Contact forces on a line: energy bounds for AAAABC with masses 6 : 4 : 1

Particles on a continuous line, at zero total momentum, have H = Σpᵢ²/2mᵢ − Σgᵢⱼ δ(xᵢ − xⱼ), with ħ = 1, masses m_A = 6, m_B = 4 and m_C = 1, and couplings g_AA = 1, g_AB = 2, g_AC = 3 and g_BC = 1. Like particles are bosons. Bound the bottom E of the spectrum of AAAABC, and test its stability.

Bounds given as decimals are rounded outwards (lower ones down, upper ones up), and decimal values of ε down. Percentages come from the printed numbers.

Pairs. If the kinetic energy is shared out as Σaᵢⱼpᵢⱼ², with pᵢⱼ conjugate to xᵢ − xⱼ, each attractive pair contributes at least −g²/4a. With μ the reduced mass, the naive a = 1/(10μ) drops the pairs' overall motion, and Hall and Post's a = (mᵢ + mⱼ)/(2μΣm) does not. Their optimized version also mixes spectators' momenta into each pᵢⱼ (particles are numbered alphabetically). Percentages are gaps to the best upper bound, relative to its size.
The attractive pairs AA, AB, AC and BC get a = (1/30, 1/24, 7/60, 1/8) and E ≥ 6 × (−15/2) + 4 × (−24) + 4 × (−135/7) − 2 = −1541/7 (120%), or a = (2/29, 25/348, 49/348, 25/232) and E ≥ 6 × (−29/8) + 4 × (−348/25) + 4 × (−783/49) − 58/25 ≥ −143.7 (43%). With p₁₂ = (p₁ − p₂)/2, p₁₅ = (p₁ − p₅)/2 + (1/16)p₆, p₁₆ = (p₁ − p₆)/2 + (7/30)(p₂ + p₃ + p₄) + (4/15)p₅ and p₅₆ = (p₅ − p₆)/2 + (7/32)(p₁ + p₂ + p₃ + p₄), the shares can be a = (0.04749, 0.08944, 0.1895, 0.06610), rounded down, and E ≥ −127.6 (27%).

Orderings. Cut space into the orderings of the particles, and split each contact's g into shares y and y′ for the two orderings that meet there. In one ordering, give the particles numbers u that step up by y from left to right. Completing the squares |∂ᵢΨ + 2mᵢuᵢΨ|², with Σmu shifted to 0, absorbs those shares and leaves the energy ε = −2[Σmu² − (Σmu)²/Σm], so E ≥ min ε. One choice is y = g/2. Another is Barta's, 2mᵢuᵢ = −∂ᵢ ln ψ for ψ = exp(−Σκᵢⱼ|xᵢ − xⱼ|) with κ = μg, and then ε is ψ's local energy. Mirror images are counted together.
Here κ = 3 (AA), 24/5 (AB), 18/7 (AC) and 4/5 (BC).
ordering | ε for y = g/2 | 2mu from ψ | its ε
AAAABC | −1268/29 | −573/35, −363/35, −153/35, 57/35, 92/5, 388/35 | −136.9
AAAACB | −2132/29 | −573/35, −363/35, −153/35, 57/35, 332/35, 20 | −6277/49
AAABAC | −2549/29 | −573/35, −363/35, −153/35, 44/5, 393/35, 388/35 | −114.6
AAABCA | −121 | −573/35, −363/35, −153/35, 44/5, 208/35, 573/35 | −82.6
AAACAB | −6005/29 | −573/35, −363/35, −153/35, 152/35, 237/35, 20 | −673/7
AAACBA | −3941/29 | −573/35, −363/35, −153/35, 152/35, 52/5, 573/35 | −78.2
AABAAC | −2766/29 | −573/35, −363/35, −4/5, 183/35, 393/35, 388/35 | −105.7
AABACA | −6797/29 | −573/35, −363/35, −4/5, 183/35, 208/35, 573/35 | −73.7
AABCAA | −4400/29 | −573/35, −363/35, −4/5, 4/5, 363/35, 573/35 | −63.0
AACAAB | −6150/29 | −573/35, −363/35, −4/5, 27/35, 237/35, 20 | −4189/49
AACABA | −7949/29 | −573/35, −363/35, −4/5, 27/35, 52/5, 573/35 | −67.6
ABAAAC | −2381/29 | −573/35, −52/5, −27/35, 183/35, 393/35, 388/35 | −110.2
ABAACA | −6006/29 | −573/35, −52/5, −27/35, 183/35, 208/35, 573/35 | −78.2
ACAAAB | −4613/29 | −573/35, −208/35, −183/35, 27/35, 237/35, 20 | −673/7
BAAAAC | −1394/29 | −20, −237/35, −27/35, 183/35, 393/35, 388/35 | −6277/49
Halving is limited by AACABA, where u = (0, 1/2, 2, 7/2, 9/2, 11/2) and E ≥ −2[683/2 − 77²/29] = −7949/29 (174%). Barta's choice is limited by AAAABC, and gives E ≥ −136.9 (37%).

Best shares. Maximizing min ε, with y + y′ ≥ g at each contact, is a convex problem, whose solution is rounded here. The last column compares its multipliers with the orderings' probabilities in the best one-term trial state, each rounded so that they add up to 1.
ordering | y | ε | probability
AAAABC | 0.5, 0.5, 0.5, 1.72, 2.68 | −101.3 | 0.101 / 0.085
AAAACB | 0.5, 0.5, 0.5, 3.74, −1.68 | −101.5 | 0.052 / 0.043
AAABAC | 0.5, 0.5, 1.26, 0.28, 3.58 | −101.2 | 0.106 / 0.100
AAABCA | 0.5, 0.5, 1.36, 1.58, −0.58 | −101.3 | 0.045 / 0.054
AAACAB | 0.5, 0.5, 2.14, −0.74, 1.45 | −101.2 | 0.044 / 0.042
AAACBA | 0.5, 0.5, 2.35, −0.58, 0.55 | −101.5 | 0.038 / 0.044
AABAAC | 0.5, 0.82, 0.74, 0.5, 3.7 | −101.8 | 0.109 / 0.107
AABACA | 0.5, 0.9, 0.64, 2.1, −0.7 | −101.4 | 0.047 / 0.057
AABCAA | 0.5, 0.96, 0.5, 0.9, 0.5 | −101.7 | 0.037 / 0.046
AACAAB | 0.5, 0.6, 0.86, 0.5, 1.52 | −101.5 | 0.044 / 0.045
AACABA | 0.5, 0.76, 0.65, 1.04, 0.48 | −101.2 | 0.040 / 0.047
ABAAAC | 0.39, 1.18, 0.5, 0.5, 3.78 | −101.5 | 0.113 / 0.110
ABAACA | 0.44, 1.1, 0.5, 2.24, −0.78 | −101.3 | 0.049 / 0.059
ACAAAB | −0.9, 2.4, 0.5, 0.5, 1.56 | −101.8 | 0.055 / 0.056
BAAAAC | 1.61, 0.5, 0.5, 0.5, 3.9 | −101.3 | 0.120 / 0.105
So E ≥ −101.8, and with six decimals in y, E ≥ −101.4 (1.2%, 0.1 s).

Upper bounds. The state exp(−Σ c × gap between neighbours) is continuous if each rate c depends only on the two groups that the gap separates, and an ordering then has weight Π1/c, as does its mirror image.
Barta's ψ has c = 573/35 (A|AAABC), 20 (B|AAAAC), 388/35 (C|AAAAB), 936/35 (AA|AABC), 937/35 (AB|AAAC), 781/35 (AC|AAAB), 1032/35 (BC|AAAA), 1089/35 (AAA|ABC) and 964/35 (AAB|AAC), and the weighted mean of its unrounded ε gives E ≤ −98.2. Rates (18, 19, 9.7, 29, 28, 23, 27, 32, 30) give −99.9, and a sum of six such terms gives −100.2 (4.9 s).

Result. The same method bounds the fragments, whose energies are the break-up thresholds. For the whole cluster, −101.4 ≤ E ≤ −100.2. The thresholds obey E(AAABC) ≥ −60.2, E(AAAAB) ≥ −54.4, E(AAAAC) ≥ −52.9 and E(AAAB) + E(AC) ≥ −34.4, and the rest are no lower than the last, so AAAABC is stable by at least 40.